Whole electrons as constraints: H₂CAsH as the C–As bond stretches, (6e, 6o)

The model geometry is planar Cs, with these bond lengths in Å: C–As 1.78; C–H1 1.09; C–H2 1.09; As–H3 1.53. Angles: H1–C–As 120°, H2–C–As 125°, H3–As–C 96°. Dihedral: H1–C–As–H3 180°. From there C–As is set to r = 1.78, 3.6, 4.5 and 5.7 Å, the pieces moving rigidly. At each point H is the Coulomb Hamiltonian of 6 electrons in the 6 active orbitals of a ¹A′ CASSCF/cc-pVDZ solution, with 18 inner orbitals (14 a′, 4 a″) kept full. This finite model is defined by its integrals in double precision, and its lower bounds say nothing about the continuum.

The active orbitals are rotated to diagonalize their Löwdin population on one side of the bond, A (C, H1 and H2), assigned to A if that exceeds ½, and made natural within each side. At 5.7 Å, A has orbitals 1 and 2 of these (Cs labels):
1 (a′): on C; C 2p 75%, C 2s 22%
2 (a″): C 2pπ
3 (a′): σ(As–H3); As 4p 50%, H3 1s 49%
4 (a″): As 4pπ
5 (a′): As 4p
6 (a′): σ*(As–H3); H3 1s 47%, As 4p 44%

E(r) is H's lowest singlet eigenvalue, in millihartree (mEh) from −2273.807 hartree, and the stretching energy is E(5.7 Å) − E(1.78 Å). Do the density-matrix lower bounds share out fractions of an electron, and what does it buy to forbid that?

Energy bounds are rounded outwards (lower ones down, upper ones up). The gaps and percentages that follow come from the printed numbers, and are rounded up where marked ≤.

⟨H⟩ is linear in the one- and two-electron density matrices (the moments), so its minimum under conditions that every state obeys is a lower bound, here certified in interval arithmetic. The minimizing moments are called the optimum. With annihilators a, occupations n = a†a and their total N, ⟨B†B⟩ ≥ 0 for any linear combination B of monomials aa (D), a†a† (Q) or a†a (G). For aaa (T1) or a†aa (T2), the three-electron terms cancel in ⟨B†B + BB†⟩ ≥ 0. The moments are spin-invariant, and obey the sum rules ⟨X(N − 6)⟩ = ⟨XS_z⟩ = 0 for X = 1 or a†a.

A count K, meaning a sum of occupations with integer coefficients, has integer eigenvalues, so ⟨(K − j)(K − j − 1)⟩ ≥ 0 for every whole j. This cut is linear in the moments. It says that if ⟨K⟩ has the fractional part f, then K's variance is at least f(1 − f), where G only asks for 0.

Full CI gives a numerically exact trial state Ψ, and a stretching energy of 142.934 mEh. Each lower bound below is followed by its gap to the trial energy, as a share of that. N_A counts the active electrons on A, and is listed by its mean and variance (rounded and uncertified).
r | E ≤ | N_A in Ψ | E ≥ by DQG | its N_A | E ≥ by DQG+T1+T2 | its N_A
1.78 Å | −0.432 | 1.997, 0.568 | −3.97 (2.5%) | 1.996, 0.547 | −0.547 (0.080%) | 1.997, 0.566
3.6 Å | 138.976 | 2.006, 0.027 | 136.36 (1.8%) | 2.009, 0.030 | 138.945 (0.022%) | 2.006, 0.027
4.5 Å | 142.155 | 2.001, 0.002 | 141.273 (0.62%) | 2.001, 0.003 | 142.153 (≤ 0.0014%) | 2.001, 0.002
5.7 Å | 142.502 | 2.000, 0.000 | 141.920 (0.41%) | 2.000, 0.000 | 142.501 (≤ 0.00070%) | 2.000, 0.000
At 5.7 Å neither optimum clearly breaks the cut for N_A, but other counts can still be too sharp.

At 5.7 Å, Ψ has the leading weights |112110⟩ 0.982, |110112⟩ 0.014, |111111⟩ 0.0038 (digits are occupations), and the mean occupations 1.00, 1.00, 1.97, 1.00, 1.00, 0.03. The DQG optimum has 1.00, 1.00, 1.97, 1.00, 1.00, 0.03. A search over coefficients 0 and ±1 now adds, at first one at a time, cuts that are violated by over 0.001 (n with no arrow counts both spins). Each line describes the optimum under the cuts above it, only the first few are shown, and a sum marked ≈ was taken before rounding. From DQG, each line's cut is the best of up to six tried.

From DQG, where E ≥ 141.920:
K = n₁↑ + n₃↓ + n₆↑ − n₃↑ − n₆↓ has the mean 0.500 and the variance 0.238, below 0.500×0.500 = 0.250 (in Ψ, 0.500 and 0.255). Imposing ⟨K(K − 1)⟩ ≥ 0 gains next to nothing.
K = n₂↑ + n₃↓ + n₆↑ − n₃↑ − n₆↓ has the mean 0.500 and the variance 0.233, below 0.500×0.500 = 0.250 (in Ψ, 0.500 and 0.255). Imposing ⟨K(K − 1)⟩ ≥ 0 gives E ≥ 141.934, with 2.4% of the gap closed so far.

At 3.6 Å, the orbitals are 1 [on C, a′], 2 [C 2pπ, a″], 3 [σ(As–H3), a′], 4 [As 4pπ, a″], 5 [As 4p, a′] and 6 [σ*(As–H3), a′], with the first 2 on A. Ψ has the leading weights |112110⟩ 0.955, |212100⟩ 0.016, |110112⟩ 0.014, |012120⟩ 0.0098, and the mean occupations 1.01, 1.00, 1.97, 1.00, 0.99, 0.03. The DQG optimum has 1.01, 1.00, 1.97, 1.00, 0.99, 0.03.

From DQG, where E ≥ 136.36:
K = n₁↑ + n₂↑ + n₃↓ + n₄↑ + n₅↑ + n₆↓ − n₂↓ − n₃↑ − n₄↓ − n₅↓ − n₆↑ has the mean 0.5051 and the variance 0.2452, below 0.5051×0.4949 = 0.2500 (in Ψ, 0.5032 and 0.2847). Imposing ⟨K(K − 1)⟩ ≥ 0 gives E ≥ 136.37, with 0.4% of the gap closed.
K = n₁ + n₃↑ + n₅ − n₂ − n₄ has the mean 0.9839 and the variance 0.0128, below 0.9839×0.0161 = 0.0158 (in Ψ, 0.9843 and 0.0163). Imposing ⟨K(K − 1)⟩ ≥ 0 gains next to nothing.

The lower bounds after up to 24 such cuts each (at most 12 a round), with the share of each gap that the cut for N_A alone closes, and that all of them close (– if the search found none violated by over 0.001 at the start, or there was no gap):
r | DQG and cuts | N_A alone | all cuts | DQG+T1+T2 and cuts | N_A alone | all cuts
1.78 Å | −3.96 (2.5%) | – | 0.3% | −0.547 (0.080%) | – | –
3.6 Å | 136.37 (1.8%) | – | 0.4% | 138.945 (0.022%) | – | –
4.5 Å | 141.279 (0.61%) | – | 0.7% | 142.153 (≤ 0.0014%) | – | –
5.7 Å | 141.934 (0.40%) | – | 2.4% | 142.501 (≤ 0.00070%) | – | –

At 5.7 Å, DQG with cuts (8.7 s, the whole search included) is still looser than DQG+T1+T2 without (1.3 s). In this orbital space the stretching energy is at least 141.920 − (−0.432) = 142.352 mEh by DQG, and at least 142.501 − (−0.432) = 142.933 by DQG+T1+T2.